Magnetization curves of an Ising model on the simple cubic lattice, with J₁, J₂, J₄ and J₅

The infinite simple cubic lattice consists of the integer points (x, y, z), with metric R² = x² + y² + z². Each site has a spin σ = ±1, and H = Σ J σᵢσⱼ, counting each pair once, with couplings labelled by symmetry class.

class | R² | example | pairs per site
1 | 1 | (0,0,0) to (1,0,0) | 3
2 | 2 | (0,0,0) to (1,1,0) | 6
4 | 4 | (0,0,0) to (2,0,0) | 3
5 | 5 | (0,0,0) to (2,1,0) | 12

Bound the least energy per site E₀ at each magnetization M from 0 to 1, for (J₁, J₂, J₄, J₅) = (4, 2, −1, 2), (10, −3, 4, 1), (12, −3, 8, −6), (20, 3, 11, 13), (5, 2, 1, −1), (20, 8, 3, −9) and (6, 2, 1, 1).

With spatial averages M = ⟨σ⟩ and C = ⟨σᵢσⱼ⟩, the energy per site is E = 3J₁C₁ + 6J₂C₂ + 3J₄C₄ + 12J₅C₅. An inequality that holds in every state of a small cluster can be averaged over all the cluster's symmetry images. That makes it a linear constraint on these moments in any configuration, periodic or not. Below, a, b, c, … are the values on a cluster's sites, in order, and brackets give the classes of their pairs. Coexisting domains of two structures attain the chord between their points (M, E). Kanamori's method proves a chord to be E₀ by writing E minus the chord as a sum of nonnegative terms.

For (4, 2, −1, 2), E = 12C₁ + 12C₂ − 3C₄ + 24C₅. A search of periodic cells suggests these structures, with moments (M, C₁, C₂, C₄, C₅):
I: σ = −1 only where x + y + z ≡ 0 mod 2 (2-site cell, rock-salt order); (0, −1, 1, 1, −1); E = −27
II: σ = −1 only at (0,0,0), with periods (1,1,1), (1,−1,1), (−1,1,1) (4-site cell); (1/2, 0, 0, 1, 0); E = −3
III: σ = +1 everywhere; (1, 1, 1, 1, 1); E = 45

On the pair a (0,0,0), b (2,1,0) [in class 5], L₁ = ⟨(1−a)(1−b)⟩ = 1 − 2M + C₅ ≥ 0.
On the 4-site cluster a (−1,−1,0), b (0,0,0), c (1,0,0), d (0,1,0) [bc, bd in class 1; ab, cd in 2; ac, ad in 5], ⟨(a+b+c+d−1)²⟩ = 5 − 8M + 4C₁ + 4C₂ + 4C₅ ≥ 1, as the sum is odd, so L₂ = 1 − 2M + C₁ + C₂ + C₅ ≥ 0.
Chord I–II is exact, as E − (48M − 27) = 12L₁ + 12L₂ + 3(1 − C₄) ≥ 0.
On (0,0,0), (1,1,0) [in class 2], L₃ = ⟨(1−a)(1−b)⟩ = 1 − 2M + C₂ ≥ 0.
On (0,0,0), (1,0,0) [in class 1], L₄ = ⟨(1−a)(1−b)⟩ = 1 − 2M + C₁ ≥ 0.
Chord II–III is exact, as E − (96M − 51) = 24L₁ + 12L₃ + 12L₄ + 3(1 − C₄) ≥ 0.

So in a field, with energy E − hM, M = 0 for 0 < h < 48, M = 1/2 for 48 < h < 96 and M = 1 for h > 96. A linear program at fixed M also bounds E₀, starting from the range that the one-site moment leaves each term alone (Fréchet's inequalities). The table gives its bound at the M of I and II as larger clusters are admitted, and the worst gap there, relative to the 27 by which I beats a random arrangement with the same M, which has E = 0.

M | 0 | 1/2 | gap
each term alone (Fréchet) | −51 | −3 | 89%
plus L on ≤ 4 sites | −27 | −3 | 0

For (10, −3, 4, 1), E = 30C₁ − 18C₂ + 12C₄ + 12C₅. The candidates are:
I: M = 0, E = −48
IV: σ = −1 only where x + y − z ≡ 0 mod 4 (4-site cell); (1/2, 0, 1/2, 0, 0); E = −9
III: M = 1, E = 36

On (0,0,0), (2,0,0), (1,1,0) [ac, bc in 2; ab in 4], (a+b−c)² ≥ 1 gives L₅ = 1 − 2C₂ + C₄ ≥ 0.
On a (−1,0,0), b (0,0,0), c (1,0,0), d (0,2,0) [ab, bc in 1; ac, bd in 4; ad, cd in 5], ⟨(a+b+c+d−1)²⟩ = 5 − 8M + 4C₁ + 4C₄ + 4C₅ ≥ 1, so L₆ = 1 − 2M + C₁ + C₄ + C₅ ≥ 0.
Chord I–IV is exact, as E − (78M − 48) = 9L₁ + 27L₄ + 9L₅ + 3L₆ ≥ 0.
On (0,0,0), (2,0,0) [in class 4], L₇ = ⟨(1−a)(1−b)⟩ = 1 − 2M + C₄ ≥ 0.
Chord IV–III is exact, as E − (90M − 54) = 12L₁ + 30L₄ + 9L₅ + 3L₇ ≥ 0.
So M = 0 for 0 < h < 78, M = 1/2 for 78 < h < 90 and M = 1 for h > 90.

For (12, −3, 8, −6), E = 36C₁ − 18C₂ + 24C₄ − 72C₅. The candidates are:
V: σ = +1 only where x + y − z ≡ 0 mod 3 (3-site cell); (−1/3, −1/3, 1/3, −1/3, 1/3); E = −50
VI: σ = −1 only where x + y − z ≡ 0 mod 3 (3-site cell); (1/3, −1/3, 1/3, −1/3, 1/3); E = −50
III: M = 1, E = −30

On (0,0,0), (1,0,0), (2,1,0) [ab in 1; bc in 2; ac in 5], (a+b−c)² ≥ 1 gives L₈ = 1 + C₁ − C₂ − C₅ ≥ 0.
On (0,0,0), (1,0,0), (2,0,0) [ab, bc in 1; ac in 4], (a+b+c)² ≥ 1 gives L₉ = 1 + 2C₁ + C₄ ≥ 0.
On a (0,0,−1), b (0,−1,0), c (1,0,0), d (2,0,0), e (0,1,0), f (0,0,1) [cd in 1; ab, ac, ae, bc, bf, ce, cf, ef in 2; af, be in 4; ad, bd, de, df in 5], ⟨(a+b−c−2d+e+f)²⟩ = 9 + 4C₁ + 4C₄ − 16C₅ ≥ 1, so L₁₀ = 2 + C₁ + C₄ − 4C₅ ≥ 0.
Chord V–VI is exact, as E + 50 = (11/3)L₅ + (32/3)L₈ + 5L₉ + (46/3)L₁₀ ≥ 0.
Chord VI–III is exact, as E − (30M − 60) = 15L₄ + 7L₅ + 4L₈ + 17L₁₀ ≥ 0.
So M = 1/3 for 0 < h < 30 and M = 1 for h > 30. At M = 1/3 the linear program's bound, with Fréchet's inequalities always kept, drops from −50 to −54 without L₈ and −86 without L₁₀. No other single L matters there.

For (20, 3, 11, 13), E = 60C₁ + 18C₂ + 33C₄ + 156C₅. The candidates are:
I: M = 0, E = −165
VII: σ = −1 only where 3x + 5y − z ≡ 0, 2, 4, 6, 8 mod 12 (12-site cell); (1/6, −2/3, 2/3, 2/3, −2/3); E = −110
VIII: σ = −1 only where 3x + 5y − z ≡ 0, 2, 4, 8 mod 12 (12-site cell); (1/3, −1/3, 1/2, 1/3, −1/3); E = −52
IV: M = 1/2, E = 9
IX: σ = −1 only at (0,0,0), (1,1,1), with periods (2,2,0), (2,0,2), (0,2,2) (16-site cell); (3/4, 1/2, 1/2, 1/2, 1/2); E = 267/2
III: M = 1, E = 267

Chord I–VII is exact, as E − (330M − 165) = 105L₁ + 18L₂ + 9L₄ + 33L₆ ≥ 0.
On a (0,0,−1), b (0,−1,0), c (−1,0,0), d (0,0,0), e (1,0,0), f (2,0,0), g (0,1,0), k (0,2,0), l (0,0,1), add these lines, whose means follow the arrows:
  −5(a + b + c + e + g + l) − 7(f + k) − 14d → −58M
  4(ad + bd + cd + de + dg + dl) + 2(ef + gk) → 28C₁
  ab + ac + ae + ag + bc + be + bl + cg + cl + eg + el + gl → 12C₂
  5(df + dk) + al + bg + ce → 13C₄
  4(bf + ck) + 2(af + ak + ek + fg + fl + kl) → 20C₅
Over 2⁹ states the least sum is −25, so L₁₁ = 25 − 58M + 28C₁ + 12C₂ + 13C₄ + 20C₅ ≥ 0.
Chord VII–VIII is exact, as E − (348M − 168) = (225/2)L₁ + (9/2)L₄ + (27/2)L₆ + (3/2)L₁₁ ≥ 0.
On a (0,−1,0), b (−1,0,0), c (0,0,0), d (1,0,0), e (0,1,0), f (0,0,2), add:
  −3(a + b + d + e) − 5(c + f) → −22M
  2(ac + bc + cd + ce) → 8C₁
  ab + ad + be + de → 4C₂
  3cf + ae + bd → 5C₄
  2(af + bf + df + ef) → 8C₅
Over 2⁶ states the least sum is −9, so L₁₂ = 9 − 22M + 8C₁ + 4C₂ + 5C₄ + 8C₅ ≥ 0.
Chord VIII–IV is exact, as E − (366M − 174) = (219/2)L₁ + (27/2)L₄ + (21/2)L₆ + (9/2)L₁₂ ≥ 0.
On a (−1,0,0), b (0,0,0), c (1,0,0), d (2,0,0), e (−1,1,0), f (0,1,0), g (1,1,0), k (2,1,0), l (0,2,0), m (1,2,0), add:
  −3(a + d) − 6(b + c + e + f + g + k + l + m) → −54M
  ae + bc + bf + cg + dk + ef + fg + fl + gk + gm + lm → 11C₁
  be + bg + cf + ck + el + fm + gl + km → 8C₂
  ac + bd + bl + cm + eg + fk → 6C₄
  ag + al + bk + bm + ce + cl + df + dm + em + kl → 10C₅
  ek − ad → 0, in a further class 8′, with R² = 9
Over 2¹⁰ states the least sum is −23, so L₁₃ = 23 − 54M + 11C₁ + 8C₂ + 6C₄ + 10C₅ ≥ 0.
Chord IV–IX is exact, as E − (498M − 240) = (267/2)L₁ + (141/4)L₄ + (39/2)L₇ + (9/4)L₁₃ ≥ 0.
Chord IX–III is exact, as E − (534M − 267) = 156L₁ + 18L₃ + 60L₄ + 33L₇ ≥ 0.
So M = 0 for 0 < h < 330, M = 1/6 for 330 < h < 348, M = 1/3 for 348 < h < 366, M = 1/2 for 366 < h < 498, M = 3/4 for 498 < h < 534 and M = 1 for h > 534. At M = 0 the linear program's bound drops from −165 to −168 without L₂ and −1875/11 without L₆. No other single L matters there.

For (5, 2, 1, −1), E = 15C₁ + 12C₂ + 3C₄ − 12C₅. The candidates are:
X: σ = −1 only where x + 2y − z ≡ 0, 1 mod 4 (4-site cell); (0, −1/3, 0, −1/3, 1/3); E = −10
VI: M = 1/3, E = −6
XI: σ = −1 only at (0,0,0), (2,1,0), (1,2,0), (1,0,1), (3,1,1), (0,2,1), (1,1,2), (0,1,3), with periods (2,2,2), (2,−2,2), (−2,2,2) (32-site cell); (1/2, 0, 1/4, 0, 1/2); E = −3
III: M = 1, E = 18

On a (0,−1,0), b (−1,0,0), c (0,0,0), d (1,0,0), e (0,1,0), f (0,0,2) [ac, bc, cd, ce in 1; ab, ad, be, de in 2; ae, bd, cf in 4; af, bf, df, ef in 5], ⟨(a+b+c+d+e−f−1)²⟩ = 7 − 8M + 8C₁ + 8C₂ + 2C₄ − 8C₅ ≥ 1, so L₁₄ = 3 − 4M + 4C₁ + 4C₂ + C₄ − 4C₅ ≥ 0.
On a (0,0,−2), b (0,0,−1), c (0,−2,0), d (0,−1,0), e (−2,0,0), f (−1,0,0), g (0,0,0), k (1,0,0), l (2,0,0), m (0,1,0), o (0,2,0), p (0,0,1), r (0,0,2), add:
  −3(b + d + f + k + m + p) − 6g → −24M
  6(bg + dg + fg + gk + gm + gp) + ab + cd + ef + kl + mo + pr → 42C₁
  2(bd + bf + bk + bm + df + dk + dp + fm + fp + km + kp + mp) → 24C₂
  4(bp + dm + fk) − (ag + cg + eg + gl + go + gr) → 6C₄
  −(ad + af + ak + am + bc + be + bl + bo + cf + ck + cp + de + dl + dr + em + ep + fo + fr + ko + kr + lm + lp + mr + op) → −24C₅
Over 2¹³ states the least sum is −24, so L₁₅ = 4 − 4M + 7C₁ + 4C₂ + C₄ − 4C₅ ≥ 0.
Chord X–VI is exact, as E − (12M − 10) = 2L₁₄ + L₁₅ ≥ 0.
Chord VI–XI is exact, as E − (18M − 12) = 3L₄ + 3L₁₄ ≥ 0.
On the sites of L₁₄, ⟨(a+b+c+d+e−f−3)²⟩ = 15 − 24M + 8C₁ + 8C₂ + 2C₄ − 8C₅ ≥ 1, so L₁₆ = 7 − 12M + 4C₁ + 4C₂ + C₄ − 4C₅ ≥ 0.
Chord XI–III is exact, as E − (42M − 24) = 3L₄ + 3L₁₆ ≥ 0.
So M = 0 for 0 < h < 12, M = 1/3 for 12 < h < 18, M = 1/2 for 18 < h < 42 and M = 1 for h > 42. At M = 0 the linear program's bound drops from −10 to −14 without L₁₄ and −12 without L₁₅. No other single L matters there.

For (20, 8, 3, −9), E = 60C₁ + 48C₂ + 9C₄ − 108C₅. The candidates are:
X: M = 0, E = −59
XI: M = 1/2, E = −42
III: M = 1, E = 9

On the sites of L₁₅, add:
  ab + bg + cd + dg + ef + fg + gk + gm + gp + kl + mo + pr → 12C₁
  2(bp + dm + fk) − (ag + cg + eg + gl + go + gr) → 0, in class 4
  −(ad + af + ak + am + bc + be + bl + bo + cf + ck + cp + de + dl + dr + em + ep + fo + fr + ko + kr + lm + lp + mr + op) → −24C₅
Over 2¹³ states the least sum is −12, so L₁₇ = 1 + C₁ − 2C₅ ≥ 0.
On a (0,0,0), b (1,0,0), c (2,0,0), d (0,1,0), e (1,1,0), f (2,1,0), g (0,2,0), k (1,2,0), l (2,2,0), m (1,0,2), o (0,1,2), p (1,1,2), r (2,1,2), s (1,2,2), add:
  2(be + de + ef + ek) + mp + op + pr + ps → 12C₁
  bd + bf + dk + fk + mo + mr + os + rs → 8C₂
  2(bk + df) + ac + ag + cl + gl − (bm + do + fr + ks) − 4ep → 0, in class 4
  −(af + ak + am + ao + bg + bl + cd + ck + cm + cr + dl + fg + go + gs + lr + ls) − 2(em + eo + er + es) − 3(bp + dp + fp + kp) → −36C₅
Over 2¹⁴ states the least sum is −16, so L₁₈ = 4 + 3C₁ + 2C₂ − 9C₅ ≥ 0.
Chord X–XI is exact, as E − (34M − 59) = (1/2)L₁₀ + (17/2)L₁₄ + (9/2)L₁₇ + 7L₁₈ ≥ 0.
Chord XI–III is exact, as E − (102M − 93) = (24/7)L₄ + (9/7)L₇ + (54/7)L₁₆ + (60/7)L₁₈ ≥ 0.
So M = 0 for 0 < h < 34, M = 1/2 for 34 < h < 102 and M = 1 for h > 102. At M = 0 the linear program's bound drops from −59 to −73 without L₁₄ and −87 without L₁₈. No other single L matters there.

For (6, 2, 1, 1), E = 18C₁ + 12C₂ + 3C₄ + 12C₅. The candidates are:
I: M = 0, E = −15
VII: M = 1/6, E = −10
II: M = 1/2, E = 3
IX: M = 3/4, E = 45/2
III: M = 1, E = 45

On the square a (0,0,0), b (1,0,0), c (0,1,0), d (1,1,0) [ab, ac, bd, cd in 1; ad, bc in 2], ⟨(a+b+c+d−1)²⟩ = 5 − 8M + 8C₁ + 4C₂ ≥ 1, so L₁₉ = 1 − 2M + 2C₁ + C₂ ≥ 0.
Chord I–VII is exact, as E − (30M − 15) = 9L₂ + 3L₆ + 3L₁₉ ≥ 0.
On a cluster of 16 sites, optimized weights (not listed), checked on all 2¹⁶ states, give L₂₀ = 75 − 182M + 83C₁ + 60C₂ + 16C₄ + 60C₅ ≥ 0.
Chord VII–II is exact, as E − (39M − 33/2) = (3/4)L₁ + (15/16)L₄ + (3/4)L₁₉ + (3/16)L₂₀ ≥ 0.
On the sites of L₁₃, add:
  −3(a + d) − 6(b + c + e + f + g + k + l + m) → −54M
  ab + ae + bc + bf + cd + cg + dk + ef + fg + fl + gk + gm + lm → 13C₁
  af + be + bg + cf + ck + dg + el + fm + gl + km → 10C₂
  bl + cm + eg + fk → 4C₄
  al + bk + bm + ce + cl + dm + em + kl → 8C₅
  ek − ad → 0, in class 8′
Over 2¹⁰ states the least sum is −23, so L₂₁ = 23 − 54M + 13C₁ + 10C₂ + 4C₄ + 8C₅ ≥ 0.
Chord II–IX is exact, as E − (78M − 36) = 6L₁ + (9/2)L₃ + (33/4)L₄ + (3/4)L₂₁ ≥ 0.
Chord IX–III is exact, as E − (90M − 45) = 12L₁ + 12L₃ + 18L₄ + 3L₇ ≥ 0.
So M = 0 for 0 < h < 30, M = 1/6 for 30 < h < 39, M = 1/2 for 39 < h < 78, M = 3/4 for 78 < h < 90 and M = 1 for h > 90. At M = 0 the linear program's bound drops from −15 to −867/53 without L₂. No other single L matters there.

The searches whose results were kept took 3 s.